Ground-state conditions that use the Hamiltonian: one C=S bond and one lone pair of thioacetaldehyde with the three bonds at C2 each 32° out of plane

Thioacetaldehyde (C₂H₄S, SMILES CC=S, with its heavy atoms numbered from the left), with the three bonds at C2 each 32° out of plane. Bond lengths in Å: C2–S 1.61. We keep 6 electrons in 5 localized RHF/cc-pVDZ orbitals, and freeze the other 26. Filled in the mean field: 1 = σ(C2–S), 2 = π(C2–S), 3 = p(S). Empty: 4 = π*(C2–S), 5 = σ*(C2–S).

H = Σ h_pq E_pq + ½ Σ (pq|rs)(E_pq E_rs − δ_qr E_ps), where E_pq = a_p†a_q + b_p†b_q, and a and b annihilate up and down electrons. Our bounds are for this finite model, defined by these rounded integrals, with h_pq = h_qp, (pq|rs) = (qp|rs) = (rs|pq) and all others zero. Repulsion integrals under 3 were replaced by their mean field. All energies are in millihartree.
h11 = −3193, h22 = −2382, h33 = −2309, h44 = −2172, h55 = −2079, h12 = 19, h13 = −9, h14 = 35, h15 = 10, h23 = −4, h24 = 58, h25 = −71, h45 = −58
(11|11) = 689, (11|22) = 456, (11|33) = 406, (11|44) = 439, (11|55) = 560, (22|22) = 412, (22|33) = 340, (22|44) = 411, (22|55) = 419, (33|33) = 476, (33|44) = 348, (33|55) = 384, (44|44) = 432, (44|55) = 427, (55|55) = 518
(12|12) = 50, (13|13) = 26, (14|14) = 17, (15|15) = 120, (23|23) = 13, (24|24) = 132, (25|25) = 24, (34|34) = 14, (35|35) = 21, (45|45) = 30
(11|13) = 4, (11|14) = −12, (11|15) = 47, (11|24) = 28, (11|25) = 23, (11|45) = 4, (22|12) = 3, (22|14) = 7, (22|15) = 26, (22|24) = 34, (22|25) = 14, (33|12) = −12, (33|14) = −7, (33|15) = −65, (33|24) = −78, (33|25) = 14, (33|45) = 13, (44|12) = 9, (44|14) = 5, (44|15) = 32, (44|24) = 38, (44|25) = 7, (55|13) = 3, (55|14) = −7, (55|15) = 51, (55|24) = 30, (55|25) = 11
(12|14) = 4, (12|15) = 16, (12|24) = 24, (12|45) = 30, (13|23) = −3, (13|35) = −20, (14|15) = 6, (14|24) = 11, (14|25) = 17, (14|45) = 3, (15|24) = 91, (15|45) = −11, (23|34) = −13, (24|25) = −6, (24|45) = −9, (25|45) = 3

We want to raise a lower bound on the energy E of the lowest singlet by using that it is an eigenstate, and not just any state. The variational 2-RDM (two-electron reduced density matrix) lower bound, or bootstrap, is a semidefinite program. Its unknowns are the one- and two-body moments (expectation values), and it minimizes ⟨H⟩ under conditions that the true state meets. The moments that it finds, the minimizer, need not be those of any state. They can be taken real, and averaged over spin rotations. They obey the sum rules ⟨N⟩ = 6, ⟨E_pq N⟩ = 6⟨E_pq⟩ and ⟨S²⟩ = 0, with ⟨b_p†a_q S₊⟩ = 0 since S₊ = Σ a_p†b_p annihilates a singlet. The usual conditions are ⟨O†O⟩ ≥ 0 for every O that removes two electrons (the P condition), adds two (Q) or moves one (G), and each splits into a singlet and a triplet block by the spin of O. We first tried the removal, attachment and spin-flip conditions below on top of P, Q and G, with thresholds just under the exact ones, but together they closed under 1% of the gap. So, to give them more to do, we start with G alone. At each step we try further conditions, going on to larger ones, up to a limit, if none gains much. We shortlist them by their results, and from that list keep the cheapest that gains at least two thirds as much as the best.

For orbital 1, say, α1 = a1†a1, β1 = b1†b1, α1′ = 1 − α1, n1 = E11, m1 = 2 − n1, S1 is its spin, and z1 and s1 project on zero and single occupation. A configuration lists the number of electrons in each orbital. The upper bound comes from a trial state, here the lowest singlet eigenvector, at −9616.341. Its main configurations, with their weights rounded down, are 22200 93.3%, 20220 5.2%, 11211 0.88%, 02202 0.30%, 22020 0.05%, 11220 0.04%. Numbers are computed in floating point unless they are called proved. Proved bounds are rounded outwards. Unproved energies and gains can be off by 1 in their last digit, as we round them so that they add up. Working uses the printed numbers, an expectation value given without working uses the unrounded moments, and a 0 may be a small number rounded.

Erdahl's T1 condition is ⟨O†O + OO†⟩ ≥ 0 for any sum O of products of three annihilators. The three-body terms cancel.
If O takes the state into sectors whose energies are all at least E + Δ, then ⟨O†[H, O]⟩ ≥ Δ⟨O†O⟩. With O a combination of single annihilators (removal) or creators (attachment), this is a matrix condition on the two-body moments, as in the extended Koopmans theorem. For spin flips, O is a combination of the a_p†b_q, and we add the same inequality for O†, which cancels the three-body terms.

We need proved thresholds Δ. The trial state proves E ≤ −9616.341, and P, Q, G and all of T1 prove these bounds on the neighbouring sectors, all rounded outwards.
Removing an electron gives a doublet, at least −9256.568. So removal energies are at least −9256.568 − (−9616.341) ≥ 359.
Adding an electron gives a doublet, at least −9526.674. So attachment energies are at least −9526.674 − (−9616.341) ≥ 89.
Flipping a spin gives a triplet, at least −9528.670. So spin-flip energies are at least −9528.670 − (−9616.341) ≥ 87.

Step 1. G alone gives −9623.250, which leaves a gap of 6.909. We show a few of the moments, rounded, in units of 10⁻⁴. We mostly pick ones that differ a lot from the trial state's, or that a test below depends on.
moment | meaning | trial state | minimizer
m3 | holes in p(S) | 17 | 208
m3n4 | holes in p(S) times electrons in π*(C2–S) | 25 | 390
S2·S3 | spin correlation of π(C2–S) and p(S) | 0 | −114
E32² | a pair from π(C2–S) to p(S) | 115 | −155
E43² | a pair from p(S) to π*(C2–S) | −463 | −1693
E51² | a pair from σ(C2–S) to σ*(C2–S) | −1168 | −1653
E53² | a pair from p(S) to σ*(C2–S) | −311 | −1553
Against the trial state, the minimizer changes the terms of H that move no electrons by +8.95. Among the others, it saves most on moving a pair from σ(C2–S) to σ*(C2–S) (−5.82), then a pair from p(S) to σ*(C2–S) (−2.61), then a pair from π(C2–S) to π*(C2–S) (−2.32).
With K = n4 + n5 electrons excited, ⟨K(K − 1)⟩/⟨K⟩ would be 1 for double excitations alone. It is 1.02 in the trial state and 1.40 in the minimizer, whose excitations come in larger bunches.

The largest Δ at which each condition holds in the trial state is 380 for removal, 91 for attachment and 91 for spin flips, and in the minimizer 384, 94 and −4. That leaves out the eigenvectors of the right-hand side's matrix with eigenvalues under 0.0001.

At each step we search separately for broken removal, attachment and spin-flip inequalities, and reserve up to two numbered tests for them in this step, and up to one in each later step, even if other kinds of test promise more. To find the other numbered tests, we scan thousands of simple inequalities at the minimizer, and pick a few that it breaks, favouring short ones with a large estimated gain. For contrast, we sometimes add one that it meets.

(1) This tests the energy of flipping a spin in p(S), with O = a3†b3. We write out the commutator's largest terms, with the moments as plain numbers, and add the others last.
⟨[O†, [H, O]]⟩ = ⟨(104/3) S2·S3 + (104/3) E43E32 − (52/3) E42m3 + (112/3) S3·S4 + (208/3) S1·S3 − (80/3) E51m3 − 4 E21m3 + …⟩ = (104/3)(−0.0114) + (104/3)(0.0042) − (52/3)(−0.0048) + (112/3)(−0.001) + (208/3)(−0.0004) − (80/3)(−0.0012) − 4(−0.0026) + 0.01 ≈ −0.18
⟨O†O + OO†⟩ = ⟨m3 − 2 z3⟩ = 0.0172
With Δ = 87, ⟨[O†, [H, O]]⟩ − Δ⟨O†O + OO†⟩ = −0.18 − 87(0.0172) ≈ −1.68, which is impossible. The trial state gives 0.

(2) This tests the amplitude for moving a pair from π(C2–S) to π*(C2–S) with the Q operators u = a2†b2†, v = a3†b3† and w = a4†b4†.
⟨u†u⟩ = ⟨α2′β2′⟩ = 523
⟨v†v⟩ = ⟨α3′β3′⟩ = 18
⟨w†w⟩ = ⟨α4′β4′⟩ = ⟨1 − α4 − β4 + α4β4⟩ = 10000 − 680 − 680 + 644 = 9284
⟨u†v⟩ = ⟨a3†b3†b2a2⟩ = −78
⟨u†w⟩ = ⟨a4†b4†b2a2⟩ = −2307
⟨v†w⟩ = ⟨a4†b4†b3a3⟩ = −846
For O = 4u + 4v + w, ⟨O†O⟩ = 16(523) + 16(18) + 9284 + 32(−78) + 8(−2307) + 8(−846) = −9780, which is impossible. The trial state gives 202.

Braces limit O to some orbitals. Three sets in braces give the orbitals for each of O's three factors. Doublet or quartet limits O to that spin.
A condition's cost is its number of Lagrange multipliers: one for an equation or inequality, and r(r + 1)/2 for each spin block with r rows, which makes 1000 for P, Q and G. Its least eigenvalue is that of its matrix at the current minimizer, in the moments' units, with a row for each distinct product of operators. Its gain is the rise in the bound when we add it and solve again.
To search for good orbitals for a type of condition, we estimate the gains of many choices, solve with up to three of the most promising, and list the best. Other candidates may just take the orbitals of a numbered test. In all we solve with 14 conditions, and list 11.
condition | cost | least eigenvalue | gain
(1) alone | 1 | – | 0.607
doublet T1 on {1}{2,5}{2,5} | 10 | −21 | 0.235
attachment energies ≥ 89 | 15 | – | 0.000
removal energies ≥ 359 | 15 | – | 0.000
(2) for every choice of orbitals | 30 | – | 1.520
T1 on {1,3,5} | 37 | −55 | 1.001
triplet P | 55 | 31 | 0.000
triplet Q | 55 | −23 | 0.993
singlet P | 120 | −216 | 1.580
singlet Q | 120 | −477 | 3.674
spin-flip energies ≥ 87 | 325 | – | 1.628
We keep singlet Q, and the gap falls to 3.235.

Step 2.
moment | meaning | trial state | minimizer
m3 | holes in p(S) | 17 | 79
z1 | σ(C2–S) empty | 36 | 53
m2n5 | holes in π(C2–S) times electrons in σ*(C2–S) | 119 | 225
m3n4 | holes in p(S) times electrons in π*(C2–S) | 25 | 191
E51² | a pair from σ(C2–S) to σ*(C2–S) | −1168 | −1410
⟨K(K − 1)⟩/⟨K⟩ is 1.23, against 1.02 in the trial state.

(3) X = α1′ + α2′ − α5 takes integer values, so X(X − 1) ≥ 0.
⟨½X(X − 1)⟩ = ⟨α5 + α1′α2′ − α1′α5 − α2′α5⟩ = 103 + 16 − 89 − 46 = −16, which is impossible. The trial state gives 2.4.

(4) W = 2 S1·S5 + S1·S2 vanishes unless σ(C2–S) has an unpaired electron. If only orbital 5 has one too, W ≥ −3/2, and if only 2 has, W ≥ −¾. If both have, W is ¾ in the quartet and −¾ ± ½√3 in the doublets. So, rounding down, W ≥ −(13/8) s1.
⟨(13/8) s1 + 2 S1·S5 + S1·S2⟩ = (13/8)(67) + 2(−51) + (−33) ≈ −26.1, which is impossible. The trial state gives 15.6. Mixing in 26.1/41.7 ≈ 63% of the trial state would repair it, so alone it can close at most that much of the gap.

The stability condition is ⟨[O†, [H, O]]⟩ ≥ 0 for every combination O of the E_pq, which keeps N and S and so can't lower the energy.
We solve with 15 conditions, and list 13.
condition | cost | least eigenvalue | gain
(3) alone | 1 | – | 0.263
(4) alone | 1 | – | 0.241
(3) for every choice of orbitals | 10 | – | 0.289
removal energies ≥ 359 | 15 | – | 0.000
attachment energies ≥ 89 | 15 | – | 0.000
doublet T1 on {1,2,5} | 36 | −34 | 0.637
T1 on {1,2,5} | 37 | −34 | 0.637
triplet Q | 55 | −18 | 0.561
triplet P | 55 | 10 | 0.000
(4) for every choice of orbitals | 60 | – | 0.310
singlet P | 120 | −123 | 0.772
stability condition | 325 | – | 0.000
spin-flip energies ≥ 87 | 325 | – | 0.176
We keep doublet T1 on {1,2,5}, and the gap falls to 2.598.

Step 3.
moment | meaning | trial state | minimizer
m3 | holes in p(S) | 17 | 67
z1 | σ(C2–S) empty | 36 | 51
m3n5 | holes in p(S) times electrons in σ*(C2–S) | 11 | 87
S1·S5 | spin correlation of σ(C2–S) and σ*(C2–S) | −49 | −50
E51² | a pair from σ(C2–S) to σ*(C2–S) | −1168 | −1389

(5) Let T = S2 + S3 + S4, the spin of π(C2–S), p(S) and π*(C2–S), and X = s2 − s3 − s4. If just 2 is singly occupied, X = 1 and a spin is left over, so T² ≥ ¾. Otherwise X ≤ 0. So T² ≥ ¾X.
⟨T² − ¾X⟩ = ⟨(3/2) s3 + (3/2) s4 + 2 S2·S3 + 2 S2·S4 + 2 S3·S4⟩ = (3/2)(11) + (3/2)(58) + 2(−2) + 2(−35) + 2(−8) = 13.5, so it holds. The trial state gives 40.

(6) The spin of σ(C2–S) can't pair fully with π(C2–S) and σ*(C2–S) at once. They have spin j ≤ 1, and its product with a spin ½ is at least −(j + 1)/2. So S1·(S2 + S5) ≥ −s1.
⟨s1 + S1·S2 + S1·S5⟩ = 76 + (−34) + (−50) = −8, which is impossible. The trial state gives 4.7.

T2 is like T1, but for products of a creator followed by two annihilators. T2′ extends T2 by letting each of its two squares add its own single annihilators, on any of the same orbitals, to O.
We solve with 22 conditions, and list 12. From a long list like this one we also drop some at random, but never the best of all.
condition | cost | least eigenvalue | gain
(5) alone | 1 | – | 0.000
attachment energies ≥ 89 | 15 | – | 0.000
removal energies ≥ 359 | 15 | – | 0.000
(6) for every choice of orbitals | 30 | – | 0.067
triplet P | 55 | 8.0 | 0.000
doublet T1 on {4,5}{4,5}{1,2,5} | 55 | −15 | 0.209
triplet Q | 55 | −8.6 | 0.196
quartet T2 on {1,2,4,5}†{1,5}{2,5} | 78 | −13 | 0.918
T2′ on {2,5} | 81 | −14 | 0.126
singlet P | 120 | −61 | 0.279
doublet T1 on {1,5}{2,4}{1,2,4,5} | 136 | −17 | 0.435
spin-flip energies ≥ 87 | 325 | – | 0.011
The last addition has cut the gain of spin-flip energies ≥ 87 from 0.176 to 0.011. We keep quartet T2 on {1,2,4,5}†{1,5}{2,5}, and the gap falls to 1.680.

Step 4.
moment | meaning | trial state | minimizer
m3 | holes in p(S) | 17 | 59
m3n4 | holes in p(S) times electrons in π*(C2–S) | 25 | 102
E51² | a pair from σ(C2–S) to σ*(C2–S) | −1168 | −1306
E52² | a pair from π(C2–S) to σ*(C2–S) | −308 | −468
E54² | a pair from π*(C2–S) to σ*(C2–S) | 86 | −7
Against the trial state, the minimizer changes the terms of H that move no electrons by +2.48. Among the others, it saves most on moving a pair from σ(C2–S) to σ*(C2–S) (−1.65), then a pair from π(C2–S) to π*(C2–S) (−1.24), then a pair from p(S) to σ*(C2–S) (−0.86).

(7) This tests the amplitude for moving a pair from π(C2–S) to π*(C2–S) with the T1 operators u = a1a5b5, v = a1a4b4, w = a1a2b2 and x = a1a3b3, writing (u,v) for ⟨u†v + vu†⟩.
(u,u) = ⟨α1α5β5 + α1′α5′β5′⟩ = ⟨α1′ − α1′α5 − α1′β5 + α5β5⟩ = 88 − 81 − 48 + 51 = 10
(v,v) = ⟨α1α4β4 + α1′α4′β4′⟩ = ⟨α1′ − α1′α4 − α1′β4 + α4β4⟩ = 88 − 35 − 48 + 578 = 583
(w,w) = ⟨α1α2β2 + α1′α2′β2′⟩ = ⟨1 − α1′ − α2′ − β2′ + α1′α2′ + α1′β2′ + α2′β2′⟩ = 10000 − 88 − 594 − 594 + 20 + 39 + 556 = 9339
(x,x) = ⟨α1α3β3 + α1′α3′β3′⟩ = ⟨1 − α1′ − α3′ − β3′ + α1′α3′ + α1′β3′ + α3′β3′⟩ = 10000 − 88 − 30 − 30 + 8 + 12 + 22 = 9894
(u,v) = ⟨a5†b5†b4a4⟩ = −3
(u,w) = ⟨a5†b5†b2a2⟩ = −234
(u,x) = ⟨a5†b5†b3a3⟩ = −361
(v,w) = ⟨a4†b4†b2a2⟩ = −2267
(v,x) = ⟨a4†b4†b3a3⟩ = −275
(w,x) = ⟨a3†b3†b2a2⟩ = 75
For O = 20u + 15v + 4w + x, (O,O) = 400(10) + 225(583) + 16(9339) + 9894 + 600(−3) + 160(−234) + 40(−361) + 120(−2267) + 30(−275) + 8(75) = −38877, which is impossible. The trial state gives 11837. So alone it can close at most 38877/50714 ≈ 77% of the gap.

(8) This tests the amplitude for moving an electron from π(C2–S) to π*(C2–S) with the Q operators u = b3†b4†, v = b2†b3† and w = b1†b3†.
⟨u†u⟩ = ⟨β3′β4′⟩ = ⟨β3′ − β3′β4⟩ = 30 − 27 = 3
⟨v†v⟩ = ⟨β2′β3′⟩ = 5
⟨w†w⟩ = ⟨β1′β3′⟩ = 8
⟨u†v⟩ = ⟨b4†b2β3′⟩ = −5
⟨u†w⟩ = ⟨b4†b1β3′⟩ = 6
⟨v†w⟩ = ⟨−b2†b1β3′⟩ = 1
For O = 4u + 3v − 2w, ⟨O†O⟩ = 16(3) + 9(5) + 4(8) + 24(−5) − 16(6) − 12(1) = −103, which is impossible. The trial state gives 33. So alone it can close at most 103/136 ≈ 76% of the gap.

We can ask that a few orbitals have a positive reduced density matrix, with only the electron numbers and spins that the other orbitals can complete. Its higher moments are new unknowns, shared with any other condition on those orbitals. A density matrix has a row for each allowed state. Higher moments are chosen to make the least eigenvalue as large as possible, even where kept conditions share them.
We solve with 21 conditions, and list 15.
condition | cost | least eigenvalue | gain
(7) alone | 1 | – | 0.222
(8) alone | 1 | – | 0.015
(7) with any coefficients | 10 | −61 | 0.320
removal energies ≥ 359 | 15 | – | 0.000
attachment energies ≥ 89 | 15 | – | 0.000
triplet P | 55 | 10 | 0.000
triplet Q | 55 | −4.3 | 0.030
singlet P | 120 | −73 | 0.418
(8) for every choice of orbitals | 120 | – | 0.016
doublet T1 on {1,5}{2,4}{1,2,4,5} | 136 | −14 | 0.247
quartet T2 on {1,2,4}†{1,4,5}{2,4,5} | 171 | −18 | 0.584
T1 on {1,2,4,5} | 220 | −54 | 0.495
density matrices of {1,2,4}, {1,3,5} and {2,4,5} | 273 | −7.2 | 0.707
spin-flip energies ≥ 87 | 325 | – | 0.035
doublet T1 on {2,4,5}{2,4,5}{1,3,4,5} | 351 | −54 | 0.487
The last addition has raised the gain of singlet P from 0.279 to 0.418. We keep quartet T2 on {1,2,4}†{1,4,5}{2,4,5}, and the gap falls to 1.096.

Step 5.
moment | meaning | trial state | minimizer
m3 | holes in p(S) | 17 | 58
m3n4 | holes in p(S) times electrons in π*(C2–S) | 25 | 90
E42² | a pair from π(C2–S) to π*(C2–S) | −4439 | −4491
E51² | a pair from σ(C2–S) to σ*(C2–S) | −1168 | −1231
E42m3 | an electron from π(C2–S) to π*(C2–S), times holes in p(S) | −1 | −24

(9) This tests the amplitude for moving an electron from π(C2–S) to π*(C2–S) with the Q operators u = b2†b3† and v = b3†b4†.
⟨u†u⟩ = ⟨β2′β3′⟩ = 1
⟨v†v⟩ = ⟨β3′β4′⟩ = ⟨β3′ − β3′β4⟩ = 29 − 26 = 3
⟨u†v⟩ = ⟨b4†b2β3′⟩ = −3
For O = 3u + 2v, ⟨O†O⟩ = 9(1) + 4(3) + 12(−3) = −15, which is impossible. The trial state gives 8. So alone it can close at most 15/23 ≈ 65% of the gap.

We solve with 14 conditions, and list 11.
condition | cost | least eigenvalue | gain
(9) alone | 1 | – | 0.008
removal energies ≥ 359 | 15 | – | 0.000
attachment energies ≥ 89 | 15 | – | 0.000
triplet P | 55 | 7.8 | 0.000
triplet Q | 55 | −1.9 | 0.013
density matrix of {2,3,4} | 91 | −0.30 | 0.023
singlet P | 120 | −68 | 0.414
T1 on {1,2,4,5} | 220 | −47 | 0.247
density matrices of {1,2,4}, {1,3,5} and {2,4,5} | 273 | −5.3 | 0.506
spin-flip energies ≥ 87 | 325 | – | 0.056
doublet T1 on {2,4,5}{2,4,5}{1,3,4,5} | 351 | −47 | 0.248
The last addition has raised the gain of spin-flip energies ≥ 87 from 0.035 to 0.056. We keep singlet P, and the gap falls to 0.682.

How much does the threshold matter? The least spin-flip energy, from the sectors' lowest eigenvalues, is 88.8. We impose the spin-flip condition with several thresholds, valid or not.
Δ | bound at the start | with our other additions
−13 | −9623.250 | −9617.023
87 | −9621.622 | −9616.990
95 | −9620.897 | −9616.869
120 | −9602.156 | −9593.339
190 | over 100 above the trial state | over 100 above the trial state
From Δ = 120 on, a result lies above the trial state's −9616.341. So a threshold that is only guessed can give a false bound.

Our five additions cost 525. Leaving out each addition in turn would lose 3.112, 0.000, 0.225, 0.580 and 0.414. So doublet T1 on {1,2,5} could now be dropped. For comparison, P, Q and G leave 1.827 alone, or 0.014 with all of T2′.

For the conditions that we kept, the Lagrange multipliers write H as a constant plus terms with nonnegative expectation values (a sum-of-squares certificate, too long to print). Rounding them and the trial state, checking in exact arithmetic and rounding the result outwards proves −9617.024 ≤ E ≤ −9616.341.
Evaluating the certificate in the trial state shows where the remaining gap is, rounded so as to add up: 0.333 in G, 0.173 in singlet Q, 0.017 in quartet T2 on {1,2,4,5}†{1,5}{2,5}, 0.103 in quartet T2 on {1,2,4}†{1,4,5}{2,4,5} and 0.056 in singlet P. The other condition has under 0.001.